Which occupied and virtual blocks of T1 and T2 matter: two C–N π bonds and two lone pairs of the molecule N#CCl

The molecule CClN (SMILES N#CCl). It lies along z. Bond lengths in Å: N–C 1.14. We keep 8 electrons in 6 localized RHF/6-31G* orbitals, and freeze the other 22. Filled in the mean field: 1 = sp(N), 2 = py(Cl), 3 = πx(N–C), 4 = πy(N–C). Empty: 5 = πx*(N–C), 6 = πy*(N–C).

H = Σ h_pq E_pq + ½ Σ (pq|rs)(E_pq E_rs − δ_qr E_ps), where E_pq = a_p†a_q + b_p†b_q, and a and b annihilate up and down electrons. Our bounds are for this finite model, defined by these rounded integrals, with h_pq = h_qp, (pq|rs) = (qp|rs) = (rs|pq) and all others zero. All energies are in millihartree.
h11 = −3603, h22 = −2358, h33 = −3414, h44 = −3416, h55 = −3039, h66 = −3034, h24 = −5, h26 = 199, h35 = −278, h46 = −272
(11|11) = 764, (11|22) = 176, (11|33) = 481, (11|44) = 481, (11|55) = 498, (11|66) = 498, (22|22) = 524, (22|33) = 234, (22|44) = 238, (22|55) = 258, (22|66) = 265, (33|33) = 538, (33|44) = 494, (33|55) = 528, (33|66) = 490, (44|44) = 538, (44|55) = 490, (44|66) = 528, (55|55) = 549, (55|66) = 506, (66|66) = 549
(12|12) = 1, (13|13) = 39, (14|14) = 39, (15|15) = 58, (16|16) = 58, (23|23) = 1, (24|24) = 6, (25|25) = 2, (26|26) = 20, (34|34) = 22, (35|35) = 151, (36|36) = 15, (45|45) = 15, (46|46) = 151, (56|56) = 21
(11|24) = −29, (11|26) = −52, (11|35) = 166, (11|46) = 166, (22|24) = 13, (22|26) = 51, (22|35) = −48, (22|46) = −50, (33|24) = −8, (33|26) = −43, (33|35) = 31, (33|46) = 28, (44|24) = −9, (44|26) = −49, (44|35) = 28, (44|46) = 31, (55|24) = −4, (55|26) = −42, (55|35) = 21, (55|46) = 19, (66|24) = −5, (66|26) = −48, (66|35) = 19, (66|46) = 21
(12|14) = −7, (12|16) = −9, (13|15) = 44, (14|16) = 44, (23|34) = −1, (23|36) = −2, (23|45) = −2, (24|26) = 1, (24|35) = −21, (24|46) = −26, (25|34) = −3, (25|56) = −3, (26|35) = −9, (26|46) = −9, (34|36) = 2, (34|45) = 2, (34|56) = 19, (35|46) = 121, (36|45) = 15, (36|56) = 1, (45|56) = 1

We want the energy E of the lowest singlet to within 0.2, using only some blocks of the three-index conditions. A block takes each factor from one class of the mean field's orbitals: occupied (o), {1,2,3,4}; virtual (v), {5,6}. The variational 2-RDM (two-electron reduced density matrix) lower bound, or bootstrap, is a semidefinite program. Its unknowns are the one- and two-body moments (expectation values), and it minimizes ⟨H⟩ under conditions that the true state meets. The moments that it finds, the minimizer, need not be those of any state. They can be taken real, and averaged over spin rotations and the changes of orbitals' signs that leave H unchanged. We start with the sum rules ⟨N⟩ = 8, ⟨E_pq N⟩ = 8⟨E_pq⟩ and ⟨S²⟩ = 0, and with ⟨O†O⟩ ≥ 0 for every O that removes two electrons (the P condition), adds two (Q) or moves one (G). At each step we try further conditions, shortlist them, and from that list keep the cheapest that meets the target, or else the cheapest that gains at least nine tenths as much as the best. A new block can be a matrix of its own, or share one with other blocks, which adds the entries between them. If it joins the last matrix that we kept, we count only the rise in cost.

For orbital 1, say, α1 = a1†a1, β1 = b1†b1, α1′ = 1 − α1, n1 = E11, m1 = 2 − n1, S1 is its spin, and d1 projects on double occupation. A configuration lists the number of electrons in each orbital. The upper bound comes from a trial state, here the lowest singlet eigenvector, at −15097.451. Its main configurations, with their weights rounded down, are 222200 94.0%, 221111 2.1%, 222002 1.6%, 220220 1.5%, 022202 0.15%, 022220 0.15%. Numbers are computed in floating point unless they are called proved. Proved bounds are rounded outwards. Unproved energies and gains can be off by 1 in their last digit, as we round them so that they add up. Working uses the printed numbers, an expectation value given without working uses the unrounded moments, and a 0 may be a small number rounded.

Step 1. P, Q and G give −15100.190, which leaves a gap of 2.739. We show a few of the moments, rounded, in units of 10⁻⁴. We mostly pick ones that differ a lot from the trial state's, or that a test below depends on.
moment | meaning | trial state | minimizer
d6 | πy*(N–C) doubly occupied | 201 | 223
m1m3 | holes in sp(N) times holes in πx(N–C) | 3 | 53
m3n5 | holes in πx(N–C) times electrons in πx*(N–C) | 906 | 1016
m4n6 | holes in πy(N–C) times electrons in πy*(N–C) | 933 | 1047
n5n6 | electrons in πx*(N–C) times electrons in πy*(N–C) | 286 | 407
E53E64 | electrons from πx(N–C) to πx*(N–C) and from πy(N–C) to πy*(N–C) | −2835 | −3033
E64E35 | electrons from πy(N–C) to πy*(N–C) and from πx*(N–C) to πx(N–C) | 714 | 807
Against the trial state, the minimizer changes the terms of H that move no electrons by +5.46. Among the others, it saves most on moving two electrons from πx(N–C) and πy(N–C) to πx*(N–C) and πy*(N–C) (−4.81), then a pair from πx(N–C) to πx*(N–C) (−1.94), then a pair from πy(N–C) to πy*(N–C) (−1.93).

To find the numbered tests, we scan thousands of simple three-index inequalities at the minimizer, and pick a few that it breaks, favouring short ones with a large estimated gain.

Erdahl's T1 condition is ⟨O†O + OO†⟩ ≥ 0 for any sum O of products of three annihilators. The three-body terms cancel.
(1) This tests the amplitude for moving two electrons from πy(N–C) and πx*(N–C) to πx(N–C) and πy*(N–C) with the T1 operators u = a3a4b6, v = a3b3a5 and w = a4b4a5, writing (u,v) for ⟨u†v + vu†⟩.
(u,u) = ⟨α3α4β6 + α3′α4′β6′⟩ = ⟨β6 + α3′α4′ − α3′β6 − α4′β6⟩ = 340 + 49 − 104 − 212 = 73
(v,v) = ⟨α3β3α5 + α3′β3′α5′⟩ = ⟨α5 + α3′β3′ − α3′α5 − β3′α5⟩ = 330 + 188 − 304 − 203 = 11
(w,w) = ⟨α4β4α5 + α4′β4′α5′⟩ = ⟨α5 + α4′β4′ − α4′α5 − β4′α5⟩ = 330 + 194 − 65 − 100 = 359
(u,v) = ⟨−a4†b6†b3a5⟩ = 29
(u,w) = ⟨a3†b6†b4a5⟩ = 165
(v,w) = ⟨a4†b4†b3a3⟩ = 29
For O = 5u − 4v − 2w, (O,O) = 25(73) + 16(11) + 4(359) − 40(29) − 20(165) + 16(29) = −559, which is impossible. The trial state gives 894.

T2 is like T1, but for products of a creator followed by two annihilators.
(2) This tests the amplitude for moving two electrons from πy(N–C) and πx*(N–C) to πx(N–C) and πy*(N–C) with the T2 operators u = b6†a5a6, v = b3†a4a6 and w = b4†a3a6.
(u,u) = ⟨α5α6β6′ + α5′α6′β6⟩ = ⟨β6 + α5α6 − α5β6 − α6β6⟩ = 340 + 74 − 129 − 223 = 62
(v,v) = ⟨β3′α4α6 + β3α4′α6′⟩ = ⟨α4′ − β3′α4′ + β3′α6 − α4′α6⟩ = 316 − 103 + 104 − 311 = 6
(w,w) = ⟨α3β4′α6 + α3′β4α6′⟩ = ⟨α3′ − α3′β4′ − α3′α6 + β4′α6⟩ = 309 − 103 − 67 + 212 = 351
(u,v) = ⟨−a4†b6†b3a5⟩ = 29
(u,w) = ⟨−a3†b6†b4a5⟩ = −165
(v,w) = ⟨−a4†b4†b3a3⟩ = −29
For O = 5u − 3v + 2w, (O,O) = 25(62) + 9(6) + 4(351) − 30(29) + 20(−165) − 12(−29) = −814, which is impossible. The trial state gives 84.

A condition's cost is its number of Lagrange multipliers: one for an equation or inequality, and r(r + 1)/2 for each spin block with r rows, which makes 2034 for P, Q and G. Its least eigenvalue is that of its matrix at the current minimizer, in the moments' units, with a row for each distinct product of operators. Its gain is the rise in the bound when we add it and solve again.
condition | cost | least eigenvalue | gain
T1 on ooo | 220 | 9389 | 0.000
T1 on oov | 606 | −34 | 0.196
T1 on ovv | 146 | −11 | 0.021
T1 on vvv | 3 | 9415 | 0.000
T2 on o†oo | 2380 | −1.9 | 0.007
T2 on o†ov | 2608 | −28 | 0.425
T2 on o†vv | 146 | 9378 | 0.000
T2 on v†oo | 606 | 9354 | 0.000
T2 on v†ov | 664 | −29 | 0.210
T2 on v†vv | 39 | 62 | 0.000
We keep T2 on o†ov, and the gap falls to 2.314.

Step 2.
moment | meaning | trial state | minimizer
n6 | electrons in πy*(N–C) | 626 | 673
m3n5 | holes in πx(N–C) times electrons in πx*(N–C) | 906 | 957
S3·S5 | spin correlation of πx(N–C) and πx*(N–C) | −146 | −165
E51² | a pair from sp(N) to πx*(N–C) | −781 | −868
E53E64 | electrons from πx(N–C) to πx*(N–C) and from πy(N–C) to πy*(N–C) | −2835 | −3060

(3) This tests the amplitude for moving two electrons from πx(N–C) and πx*(N–C) to πy(N–C) and πy*(N–C) with the T2 operators u = b4†a3a5, v = b6†a3a5 and w = b5†a5a6.
(u,u) = ⟨α3β4′α5 + α3′β4α5′⟩ = ⟨α3′ − α3′β4′ − α3′α5 + β4′α5⟩ = 302 − 94 − 294 + 90 = 4
(v,v) = ⟨α3α5β6′ + α3′α5′β6⟩ = ⟨α5 − α3′α5 + α3′β6 − α5β6⟩ = 323 − 294 + 91 − 108 = 12
(w,w) = ⟨α5β5′α6 + α5′β5α6′⟩ = ⟨β5 − α5β5 + α5α6 − β5α6⟩ = 323 − 193 + 53 − 108 = 75
(u,v) = ⟨b6†b4α3′ − b6†b4α5⟩ = 3 − 10 = −7
(u,w) = ⟨a6†b4†b5a3⟩ = −16
(v,w) = ⟨a6†b6†b5a3⟩ = −6
For O = 4u + 2v + w, (O,O) = 16(4) + 4(12) + 75 + 16(−7) + 8(−16) + 4(−6) = −77, which is impossible. The trial state gives 50.

(4) This tests the amplitude for moving a pair from sp(N) to πx*(N–C) with the T1 operators u = a3a5b5, v = a4a5b6 and w = a1b1a3.
(u,u) = ⟨α3α5β5 + α3′α5′β5′⟩ = ⟨α3′ − α3′α5 − α3′β5 + α5β5⟩ = 302 − 294 − 184 + 193 = 17
(v,v) = ⟨α4α5β6 + α4′α5′β6′⟩ = ⟨α4′ − α4′α5 − α4′β6 + α5β6⟩ = 310 − 55 − 194 + 108 = 169
(w,w) = ⟨α1β1α3 + α1′β1′α3′⟩ = ⟨1 − α1′ − β1′ − α3′ + α1′β1′ + α1′α3′ + β1′α3′⟩ = 10000 − 41 − 41 − 302 + 41 + 5 + 5 = 9667
(u,v) = ⟨a4†b6†b5a3⟩ = −23
(u,w) = ⟨a5†b5†b1a1⟩ = −434
(v,w) = 0
For O = 20u + 3v + w, (O,O) = 400(17) + 9(169) + 9667 + 120(−23) + 40(−434) + 6(0) = −2132, which is impossible. The trial state gives 1000.

From here on we list a block on its own only if its least eigenvalue is negative, and among the six lowest for single blocks. We try only a few shared matrices: up to five that add a block to the last matrix that we kept and, from step 3, up to two that pair new blocks of the other type, T1 or T2. Where there are more to choose from, we compare their least eigenvalues, and favour low ones. We solve with 14 conditions, and list 7.
condition | cost | least eigenvalue | gain
T1 on oov | 606 | −2.3 | 0.022
T2 on v†ov | 664 | −4.0 | 0.012
T2 on o†ov and o†oo in one matrix | 7244 | −1.4 | 0.045
T2 on o†ov and o†vv in one matrix | 1298 | −0.74 | 0.014
T2 on o†ov and v†oo in one matrix | 3038 | −8.1 | 0.539
T2 on o†ov and v†ov in one matrix | 3224 | −6.2 | 0.292
T2 on o†ov and v†vv in one matrix | 615 | −7.7 | 0.017
The last addition has cut the gain of T1 on oov from 0.196 to 0.022. We keep T2 on o†ov and v†oo in one matrix, and the gap falls to 1.775.

Step 3.
moment | meaning | trial state | minimizer
n6 | electrons in πy*(N–C) | 626 | 666
S3·S5 | spin correlation of πx(N–C) and πx*(N–C) | −146 | −155
S5·S6 | spin correlation of πx*(N–C) and πy*(N–C) | −68 | −80
E53E64 | electrons from πx(N–C) to πx*(N–C) and from πy(N–C) to πy*(N–C) | −2835 | −2956
E54E43 | electrons from πy(N–C) to πx*(N–C) and from πx(N–C) to πy(N–C) | 10 | −28

(5) This tests the amplitude for moving an electron from πx(N–C) to πx*(N–C) with the T2 operators u = b3†a3a5, v = b6†a5a6 and w = b4†a3a4.
(u,u) = ⟨α3β3′α5 + α3′β3α5′⟩ = ⟨α3′ − α3′β3′ − α3′α5 + β3′α5⟩ = 295 − 175 − 287 + 183 = 16
(v,v) = ⟨α5α6β6′ + α5′α6′β6⟩ = ⟨β6 + α5α6 − α5β6 − α6β6⟩ = 333 + 54 − 108 − 209 = 70
(w,w) = ⟨α3α4β4′ + α3′α4′β4⟩ = ⟨β4′ + α3′α4′ − α3′β4′ − α4′β4′⟩ = 305 + 45 − 94 − 186 = 70
(u,v) = ⟨a3†b6†b3a6⟩ = −33
(u,w) = ⟨−a5†b4†b3a4⟩ = 19
(v,w) = 0
For O = 5u + 2v − w, (O,O) = 25(16) + 4(70) + 70 + 20(−33) − 10(19) − 4(0) = −100, which is impossible. The trial state gives 69.

We solve with 14 conditions, and list 8.
condition | cost | least eigenvalue | gain
T1 on oov | 606 | −0.07 | 0.000
T2 on v†ov | 664 | −2.8 | 0.000
T2 on o†ov, v†oo and o†oo in one matrix | 9580 | −9.8 | 0.705
T2 on o†ov, v†oo and o†vv in one matrix | 1858 | −2.6 | 0.074
T2 on o†ov, v†oo and v†ov in one matrix | 4440 | −18 | 0.363
T2 on o†ov, v†oo and v†vv in one matrix | 895 | −7.9 | 0.305
T1 on oov and ovv in one matrix | 1312 | −14 | 0.030
T1 on ooo and ovv in one matrix | 702 | −6.6 | 0.087
We keep T2 on o†ov, v†oo and o†oo in one matrix, and the gap falls to 1.070.

Step 4.
moment | meaning | trial state | minimizer
n5 | electrons in πx*(N–C) | 604 | 623
n6 | electrons in πy*(N–C) | 626 | 648
S5·S6 | spin correlation of πx*(N–C) and πy*(N–C) | −68 | −85
E64² | a pair from πy(N–C) to πy*(N–C) | −2562 | −2590
E53E64 | electrons from πx(N–C) to πx*(N–C) and from πy(N–C) to πy*(N–C) | −2835 | −2907
Against the trial state, the minimizer changes the terms of H that move no electrons by +2.12. Among the others, it saves most on moving two electrons from πx(N–C) and πy(N–C) to πx*(N–C) and πy*(N–C) (−1.61).

We solve with 12 conditions, and list 7.
condition | cost | least eigenvalue | gain
T1 on ovv | 146 | −1.7 | 0.000
T2 on v†ov | 664 | −1.9 | 0.000
T2 on o†ov, v†oo, o†oo and o†vv in one matrix | 2978 | −1.6 | 0.077
T2 on o†ov, v†oo, o†oo and v†ov in one matrix | 6872 | −12 | 0.137
T2 on o†ov, v†oo, o†oo and v†vv in one matrix | 1455 | −7.9 | 0.252
T1 on ooo and ovv in one matrix | 702 | −7.6 | 0.026
T1 on oov and ovv in one matrix | 1312 | −6.8 | 0.006
We keep T2 on o†ov, v†oo, o†oo and v†vv in one matrix, and the gap falls to 0.818.

Step 5.
moment | meaning | trial state | minimizer
m3 | holes in πx(N–C) | 569 | 586
n5 | electrons in πx*(N–C) | 604 | 623
n6 | electrons in πy*(N–C) | 626 | 644
E53² | a pair from πx(N–C) to πx*(N–C) | −2522 | −2548
E53E64 | electrons from πx(N–C) to πx*(N–C) and from πy(N–C) to πy*(N–C) | −2835 | −2895

We solve with 10 conditions, and list 4.
condition | cost | least eigenvalue | gain
T2 on o†ov, v†oo, o†oo, v†vv and o†vv in one matrix | 3114 | −0.89 | 0.064
T2 on o†ov, v†oo, o†oo, v†vv and v†ov in one matrix | 7160 | −5.0 | 0.087
T1 on oov and ovv in one matrix | 1312 | −0.60 | 0.000
T1 on ooo and ovv in one matrix | 702 | 0.61 | 0.000
We keep T2 on o†ov, v†oo, o†oo, v†vv and v†ov in one matrix, and the gap falls to 0.731.

Step 6.
moment | meaning | trial state | minimizer
m3 | holes in πx(N–C) | 569 | 587
n5 | electrons in πx*(N–C) | 604 | 622
n6 | electrons in πy*(N–C) | 626 | 642
E53² | a pair from πx(N–C) to πx*(N–C) | −2522 | −2549
E53E64 | electrons from πx(N–C) to πx*(N–C) and from πy(N–C) to πy*(N–C) | −2835 | −2896

We solve with 8 conditions, and list 3.
condition | cost | least eigenvalue | gain
T2 on o†ov, v†oo, o†oo, v†vv, v†ov and o†vv in one matrix | 3690 | −1.5 | 0.064
T1 on oov and ovv in one matrix | 1312 | 0 | 0.000
T1 on ooo and ovv in one matrix | 702 | 0.53 | 0.000
We keep T2 on o†ov, v†oo, o†oo, v†vv, v†ov and o†vv in one matrix, and the gap falls to 0.667.

In one more step we solve with 6 conditions, but find none that narrows the gap, so we stop.

T2′ extends T2 by letting each of its two squares add its own single annihilators, on any of the same orbitals, to O.
These six additions cost 27531, and fall short of the target. For comparison, P, Q and G would leave 2.113 with all of T1 at a cost of 2695, or 0.667 with all of T2′ at a cost of 30201.

For the conditions that we kept, the Lagrange multipliers write H as a constant plus terms with nonnegative expectation values (a sum-of-squares certificate, too long to print). Rounding them and the trial state, checking in exact arithmetic and rounding the result outwards proves −15098.118 ≤ E ≤ −15097.450.
Evaluating the certificate in the trial state shows where the remaining gap is, rounded so as to add up: 0.004 in Q and 0.663 in T2 on o†ov, v†oo, o†oo, v†vv, v†ov and o†vv in one matrix. The other conditions have under 0.001 each.